Weighted clusters for the spin-1 bilinear-biquadratic model on the Cairo pentagonal lattice, J = (1, 1), b = −0.5

Spins 1 sit on the infinite Cairo pentagonal lattice (the dual of the tiling 3².4.3.4). Its 2D cell has six sites (A1, A2, B1 to B4), and B2(0,−1) is B2 shifted by (0,−1) cells. Each cell's ten bonds form two symmetry classes:
class 1, J₁ = 1: A1–B1, A1–B2(0,−1), A1–B3, A1–B4, A2–B1(1,0), A2–B2, A2–B3, A2–B4(1,1) (making a connected net)
class 2, J₂ = 1: B1–B2, B3–B4(1,0) (making dimers)
H = Σ J [Sᵢ·Sⱼ + b (Sᵢ·Sⱼ)²] counts each bond once, with b = −0.5 and ħ = 1. Bound the ground-state energy per site, e.

Bounds are rounded outwards (lower ones down, upper ones up). Unless stated otherwise, gaps and percentages come from the printed numbers.

Let c₁, c₂ be the means of ⟨S·S⟩ over each class and q₁, q₂ those of ⟨(S·S)²⟩ over each class. Then e = (4/3)c₁ + (1/3)c₂ − (2/3)q₁ − (1/6)q₂. One bond has S·S = −2, −1, 1 at total spin 0, 1, 2, with levels −4, −1.5, 0.5. Term by term, e ≥ −(5/3) × 4 > −6.6667.

Any state bounds e from above. These repeat a unit along the given cell vectors, perhaps with commuting or disjoint gates on top, so that interval arithmetic can evaluate them on the infinite lattice.
optimized unit | repeated by | e ≤
twelve unentangled spins | (1,1) (1,−1) | −2.7676
one 10-site, one 8-site and one 6-site cluster | (2,−2) (1,1) | −3.1515
one 10-site, one 8-site and one 6-site cluster joined by six 3-site and two 2-site gates | (2,−2) (1,1) | −3.2808

For Anderson's cluster bound, spread one cell's total couplings, 8 for c₁, 2 for c₂, −4 for q₁ and −1 for q₂, over the matching terms in a cluster, to make an operator W. Averaged over its symmetry copies, ⟨W⟩ = 6e in the ground state, so e ≥ λ/6 for its lowest eigenvalue λ. The weights can be tuned, and other terms added with weights that cancel over equivalent places, since neither changes that average. These are six of 40 clusters tried with tuned weights, each the best trade-off of bound and simplicity in its size range, except V, picked as a weaker contrast:
I, B1 with its three neighbours: B1, B2, A1, A2(−1,0)
II, B1 with two of its three neighbours and two further sites: B1, A1, A2(−1,0), B4, B3(−1,0)
III, A1 with its four neighbours and two further sites: A1, B1, B2(0,−1), B3, B4, B1(0,−1), A2(−1,−1)
IV, A1 with its four neighbours and three further sites: A1, B1, B2(0,−1), B3, B4, B1(0,−1), A2(−1,−1), B3(−1,0)
V, a class-2 bond with its four neighbours and two further sites: B1, B2, A1, A2, A1(0,1), A2(−1,0), B3, B4(0,1)
VI, B1 with its three neighbours and six further sites: B1, B2, A1, A2(−1,0), B3, B4(0,1), A2, A1(0,1), B4, B3(−1,0)

The table has certified lower bounds on e, with the number of free weights in brackets. The gap is from a row's best bound to the best trial state's energy, relative to 2.1697, that state's depth below the infinite-temperature energy −10/9.
cluster | sites | bonds by class | equal weights | tuned weights | added pair terms | added four-site terms | gap | seconds
I | 4 | 2+1 | −4.3924 | none free | none free | none free | 51% | <0.1
II | 5 | 4+1 | −3.9705 | −3.9705 (2) | none free | none free | 32% | 0.1
III | 7 | 6+1 | −4.1677 | −3.7964 (10) | −3.7158 (22) | −3.7093 (38) | 20% | 0.7
IV | 8 | 6+2 | −3.9617 | −3.7599 (12) | −3.5942 (36) | −3.5754 (96) | 14% | 10
V | 8 | 8+1 | −3.8941 | −3.8365 (2) | −3.7651 (4) | none free | 22% | 0.4
VI | 10 | 10+2 | −3.8985 | −3.6620 (10) | −3.6292 (24) | not run | 16% | 25
On IV, tuned weights close 30% of the gap from −3.9617, added pair terms 24% and added four-site terms 2.8%. The 7 sites of III beat the 8 of V by 0.0558.

Number the sites of VI from 1 to 10. Each row's terms share its weight evenly.
for | terms | equal weight | mean in a ground state of that W | tuned weight
c₁ | 1–3, 1–4 | 1.6 | −0.552 | 2.49
c₁ | 2–7, 2–8 | 1.6 | −0.782 | 1.58
c₁ | 3–5, 4–6 | 1.6 | −0.935 | 1.6
c₁ | 3–9, 4–10 | 1.6 | −1.108 | 1.37
c₁ | 5–7, 6–8 | 1.6 | −1.554 | 0.96
c₂ | 1–2 | 1 | −1.189 | 1.59
c₂ | 9–10 | 1 | −1.479 | 0.41
q₁ | 1–3, 1–4 | −0.8 | 2.145 | −1.85
q₁ | 2–7, 2–8 | −0.8 | 2.194 | −0.95
q₁ | 3–5, 4–6 | −0.8 | 2.358 | −0.53
q₁ | 3–9, 4–10 | −0.8 | 2.506 | −0.65
q₁ | 5–7, 6–8 | −0.8 | 3.187 | −0.02
q₂ | 1–2 | −0.5 | 2.855 | −0.98
q₂ | 9–10 | −0.5 | 2.988 | −0.02
Equal weights let c₁ be −1.554 on 5–7 but −0.552 on the equivalent 1–3. Tuning gives these two terms the weights 0.48 and 1.2, and both means become −0.977 in a mixture of the tuned W's lowest states. For total Sᶻ = 0, 1, 2, 3, 4, W's lowest levels are −21.9725, −21.9708, −21.9708, −21.9138, −21.6913, and no other sector goes below the least of them. With these rounded weights, interval Cholesky factorization proves W ≥ −21.9725, so e ≥ −3.6621. The table's −3.6620 comes from a separate certificate, with the weights tuned to seven decimals.

That optimum still tells apart operators that the lattice makes equivalent. Added terms equalize the sets (a), (b) and (c) in turn, each the best of up to four tried, using six of the 14 further free weights.
set | added terms | mean just before its turn | weight
(a) | S·S on 3–4 | 0.324 | 0.21
(a) | S·S on 3–7, 4–8 | 0.101 | −0.73
(a) | S·S on 7–8 | 0.417 | 0.52
(b) | S·S on 1–7, 1–8 | 0.266 | −0.14
(b) | S·S on 2–3, 2–4 | 0.319 | 0.88
(b) | S·S on 3–10, 4–9 | 0.222 | −0.74
(c) | (S·S)² on 3–4 | 1.338 | 0.02
(c) | (S·S)² on 3–7, 4–8 | 1.325 | −0.42
(c) | (S·S)² on 7–8 | 1.480 | 0.4
The 14 earlier weights are now 3.88, 1.75, 0.91, 0.9, 0.56, 1.91, 0.09, −1.7, −1.09, −0.61, −0.7, 0.1, −1.07, 0.07. With this rounding, W ≥ −21.7931, so e ≥ −3.6322, a gain of 0.0299. With unrounded weights, the three steps bring 61%, 23% and 16% of the gain. The table's −3.6292 comes from a separate certificate, with all 24 free weights tuned to seven decimals.

The best lower bound is the table's entry for IV with added four-site terms, whose certificate isn't printed. So −3.5754 ≤ e ≤ −3.2808, which is 0.5132 to 0.8078 below the unentangled state's −2.7676. Diagonalizing 12 sites with periods (1,1) (1,−1) gives an uncertified −3.4712.
uncertified mean | optimum of cluster IV | best trial state | difference × coefficient in e
c₁ | −0.8805 | −0.7966 | 0.1119
c₂ | −1.3385 | −1.3932 | −0.0182
q₁ | 2.2268 | 1.9622 | 0.1764
q₂ | 2.8240 | 2.6772 | 0.0245
The last column adds up to 0.2946, which is cluster IV's gap.

Retuning cluster IV, without added terms, at other values of b gives these bounds, beside its uncertified means:
b | e ≥ | c₁ | c₂ | q₁ | q₂
−1.1 | −6.1999 | −0.91 | −1.30 | 2.38 | 2.87
−0.9 | −5.3761 | −0.94 | −1.31 | 2.37 | 2.83
−0.7 | −4.5602 | −0.97 | −1.30 | 2.35 | 2.76
−0.3 | −2.9979 | −1.10 | −1.26 | 2.18 | 2.39
−0.1 | −2.2738 | −1.12 | −1.27 | 2.09 | 2.29
0.3 | −0.9052 | −1.10 | −1.25 | 1.93 | 2.06
Used as a trial state at another b, the original ground state has energy e + ((4/3)q₁ + (1/3)q₂)(b + 0.5), which can't be below that row's bound. Since e ≤ −3.2808, b = 0.3 gives (4/3)q₁ + (1/3)q₂ ≥ (−0.9052 + 3.2808)/0.8 ≥ 2.969 and b = −1.1 gives (4/3)q₁ + (1/3)q₂ ≤ (−6.1999 + 3.2808)/(−0.6) ≤ 4.866.